The hyperfine ground state of a quantum dot with 112 nuclei

A spin 1/2, S₁, has H = Σ A S₁·I (model values, MHz) with 1 × ⁷¹Ga (I = 3/2, A = 40), 1 × ²⁷Al (I = 5/2, A = 24), 4 × ⁷¹Ga (I = 3/2, A = 15), 6 × ⁷¹Ga (I = 3/2, A = 10) and 100 × ²⁷Al (I = 5/2, A = 8). Bound the lowest energy E₀.

Bounds are rounded outwards (lower ones down, upper ones up), term by term in the sums for δ and for the coupled state. Errors come from the printed bounds.

E₀ is at least the sum of the minima of H's parts, and for spins a ≤ b a dot product lies between −a(b+1) and ab. Nucleus by nucleus, E₀ ≥ −40×(1/2)×(3/2 + 1) − 24×(1/2)×(5/2 + 1) − 4×15×(1/2)×(3/2 + 1) − 6×10×(1/2)×(3/2 + 1) − 100×8×(1/2)×(5/2 + 1) = −1642.

Call the groups' total spins S₂ to S₆. A star of bonds has no sign problem, so by Perron–Frobenius the ground state has each at its largest size, K = 3/2 for S₂, 5/2 for S₃, 4×3/2 = 6 for S₄, 6×3/2 = 9 for S₅ and 100×5/2 = 250 for S₆. Lieb–Mattis gives its total spin, S = |3/2 + 5/2 + 6 + 9 + 250 − 1/2| = 537/2. The collinear state gives E₀ ≤ −(1/2)×(40×3/2 + 24×5/2 + 15×6 + 10×9 + 8×250) = −1150, and group by group E₀ ≥ −40×(1/2)×(3/2 + 1) − 24×(1/2)×(5/2 + 1) − 15×(1/2)×(6 + 1) − 10×(1/2)×(9 + 1) − 8×(1/2)×(250 + 1) = −1198.5.

Slice the couplings into nested layers, each with one coupling to a sum of spins S(…):
  16 S₁·S₂ ≥ −16×(1/2)×(3/2 + 1) = −20
  9 S₁·S(2,3) ≥ −9×(1/2)×(4 + 1) = −22.5
  5 S₁·S(2,3,4) ≥ −5×(1/2)×(10 + 1) = −27.5
  2 S₁·S(2,3,4,5) ≥ −2×(1/2)×(19 + 1) = −20
  8 S₁·S(2…6) ≥ −8×(1/2)×(269 + 1) = −1080
So E₀ ≥ −1170.

For spin 1/2 and A > 0 the ground state has every group up and the central spin down, mixed with single flip-flops. Its energy is −ΣAK/2 − δ, where the secular equation reads δ = Σ A²K/(2ΣAK + 2δ − A). Here 2ΣAK = 4600 and A²K = 40²×3/2 = 2400, 24²×5/2 = 1440, 15²×6 = 1350, 10²×9 = 900, 8²×250 = 16000. The right side falls with δ, so upper and lower bounds alternate, starting from half the largest A:
  δ ≤ 20 gives δ ≥ 2400/4600 + 1440/4616 + 1350/4625 + 900/4630 + 16000/4632 ≥ 0.521 + 0.311 + 0.291 + 0.194 + 3.454 = 4.771
  δ ≥ 4.771 gives δ ≤ 2400/4569.542 + 1440/4585.542 + 1350/4594.542 + 900/4599.542 + 16000/4601.542 ≤ 0.526 + 0.315 + 0.294 + 0.196 + 3.478 = 4.809
So E₀ ≥ −(4600/4 + 4.809) = −1154.809, and E₀ ≤ −1154.771.

From above, couple spins of sizes a and b to c (a ⊗ b → c), step by step. In a coupled state Sᵢ acts as gᵢS(X) (projection theorem), with g = 1 at first. Joining X to Y adds the energy G times the product S(X)·S(Y), where G = Σ A gᵢgⱼ over the bonds between them:
  Align S(2…6) to 269: g = 3/538 for spin 3/2, 5/538 for spin 5/2, 6/269 for spin 6, 9/269 for spin 9 and 250/269 for spin 250.
  S₁ with S(2…6), 1/2 ⊗ 269 → 537/2: product (72360.75 − 0.75 − 72630)/2 = −135, G = 40×(3/538) + 24×(5/538) + 15×(6/269) + 10×(9/269) + 8×(250/269) = 2300/269, energy < −1154.27.
So E₀ ≤ −1154.27, with S = 537/2.

Diagonalizing 6 states certifies −1154.8058 ≤ E₀ ≤ −1154.8057 MHz. Measured from the upper end, and relative to the 4.8057 that it gains below the collinear state, the errors are 10138% for nuclei, 909% for groups, 316% for layers, 0.069% for δ's lower bound on E₀ and 11% for the coupled state. At total Sᶻ = 537/2, ⟨Sᶻ⟩ ≈ −0.498 for S₁, 1.500 for S₂, 2.500 for S₃, 6.000 for S₄, 9.000 for S₅ and 249.998 for S₆.